Lower bounds from spin-reflection positivity for a 12-site piece of the square lattice in the extended Hubbard model

The sites, with one orbital each, lie on a square grid:

 1   2   3   4
     5   6   7   8
         9  10  11  12

The 15 nearest-neighbour bonds are 1–2–3–4, 5–6–7–8, 9–10–11–12, 2–5, 3–6, 4–7, 6–9, 7–10 and 8–11. The Hamiltonian is H = −t Σ hᵢⱼ + U Σ nᵢ↑nᵢ↓ + V Σ (nᵢ − 1)(nⱼ − 1), where hᵢⱼ = Σσ (c†ᵢσ cⱼσ + h.c.) hops along a bond. Here t = 1, U = 4 and V = 1 on the bonds, so energies are in units of t.

E(M) is the lowest energy of this finite lattice model with 12 electrons and Sᶻ = M, that is, with total spin at least M. We certify these energies and the spin gap.

Bounds are rounded outwards (lower ones down, upper ones up), unless marked ≈. Differences and percentages come from the printed numbers, and errors marked < are rounded up.

Sites 1, 3, 5, 7, 9 and 11 form one sublattice, against six in the other, and we start from half the difference, M = 0. Exchange particles and holes for the down spins, with a sign on one sublattice. A state becomes a 924×924 matrix W, indexed by the occupations a of six up electrons and b of six down holes. H acts as L(W) = TW + WT + D∘W, where T is the spinless hopping, ∘ multiplies entries, and D(a, b) = ½Σᵢⱼ Vᵢⱼ(aᵢ − bᵢ)(aⱼ − bⱼ) with Vᵢᵢ = 4. Moving one electron from site 1 to 2 costs D = 4 − 1 = 3. The matrix V has no eigenvalue below 1.13, so the cross term −a·Vb is minus a Gram matrix.

Replacing a Hermitian W by |W| can't raise that term and changes no other, so some lowest state has W₀ ⪰ 0 (Lieb). If W ≻ 0 and L(W) ⪰ eW, then E(0) tr(W₀W) = tr(W₀L(W)) ≥ e tr(W₀W). This matrix form of Barta's bound needs only 924×924 factorizations for 853,776 amplitudes. The one-electron levels are ±2.865, ±2.017, ±1.197, ±1, ±0.403 and ±0.358. W = 1 has L(W) = 2T, so the lowest six give e ≈ 2×(−7.840) = −15.680. The best determinant found gives −7.63504 and a converged Lanczos vector −8.66742. Errors below are measured from the latter, as shares of the correlation energy between the two, 1.03238.

The matrix exp(−βT) is a projected spin-density-wave state, and multiplying its entries by exp(−gD), a Jastrow factor, keeps it positive. With tr W² = 1 and δ = 10⁻⁷ added to the diagonal, the largest e and the Rayleigh quotient bracket E(0) (a dash is below −100):

β | g = 0 | g = 0.05 | g = 0.1 | g = 0.2 | g = 0.3
0.3 | [−11.1, −6.5] | [−11.5, −6.0] | [−11.9, −5.5] | [−12.7, −4.4] | [−13.3, −3.4]
0.5 | [−16.1, −7.72] | [−10.3, −7.5] | [−10.5, −7.2] | [−11.5, −6.2] | [−12.3, −5.0]
0.7 | [−54, −7.86] | [−16.3, −8.04] | [−9.7, −7.95] | [−10.7, −7.2] | [−11.7, −6.1]
1.5 | [–, −7.0] | [−51, −7.84] | [−21, −8.30] | [−10.7, −8.39] | [−11.0, −7.68]
3 | [–, −6.3] | [−67, −7.2] | [−33, −7.92] | [−16.8, −8.38] | [−14.2, −8.00]
10 | [–, −6.0] | [–, −7.0] | [–, −7.67] | [−86, −8.21] | [−76, −7.94]

The best lower bound here, at β = 0.7 and g = 0.1, errs by 100%, and the best upper bound, at β = 1.5 and g = 0.2, by 27%. Lanczos vectors grown from W = 1 needn't be positive, so δ is tuned for their lower bounds.

steps | least eigenvalue of W | δ | E(0) ≥ | error | E(0) ≤ | error
4 | −0.02 | 0.1 | −12.11 | 333% | −7.355 | 127%
8 | −0.007 | 0.03 | −10.04 | 133% | −8.409 | 25%
12 | −0.003 | 0.03 | −11.17 | 242% | −8.623 | 4.3%
16 | −5×10⁻⁴ | 0.003 | −9.74 | 104% | −8.6629 | 0.44%
24 | −8×10⁻⁶ | 3×10⁻⁴ | −8.83 | 16% | −8.66738 | 0.0039%
32 | −10⁻⁵ | 10⁻⁴ | −8.693 | 2.5% | −8.66742 | <0.0010%

After 96 Lanczos steps, W's eigenvalues begin 0.711, 0.357, 0.234, 0.220 and 0.197. With δ = 10⁻⁹ it proves −8.66743 ≤ E(0) ≤ −8.66742, in 8.8 s. Other sectors go the same way.

M | size of W | free electrons | E(M) ≥ | E(M) ≤ | E(M) − E(M − 1)
0 | 924 | −15.680 | −8.6675 | −8.6674 | –
1 | 792 | −14.964 | −8.3556 | −8.3555 | [0.3118, 0.3120]
2 | 495 | −14.158 | −7.8596 | −7.8595 | [0.4959, 0.4961]
3 | 220 | −12.158 | −6.8345 | −6.8344 | [1.0250, 1.0252]
4 | 66 | −9.764 | −5.4201 | −5.4200 | [1.4143, 1.4145]
5 | 12 | −5.730 | −3.1959 | −3.1958 | [2.2241, 2.2243]
6 | 1 | 0.000 | 0.0000 | 0.0000 | [3.1958, 3.1959]

So the ground state is a singlet, and the lowest state of higher spin is 0.3118 to 0.3120 above it, against 0.716 for free electrons.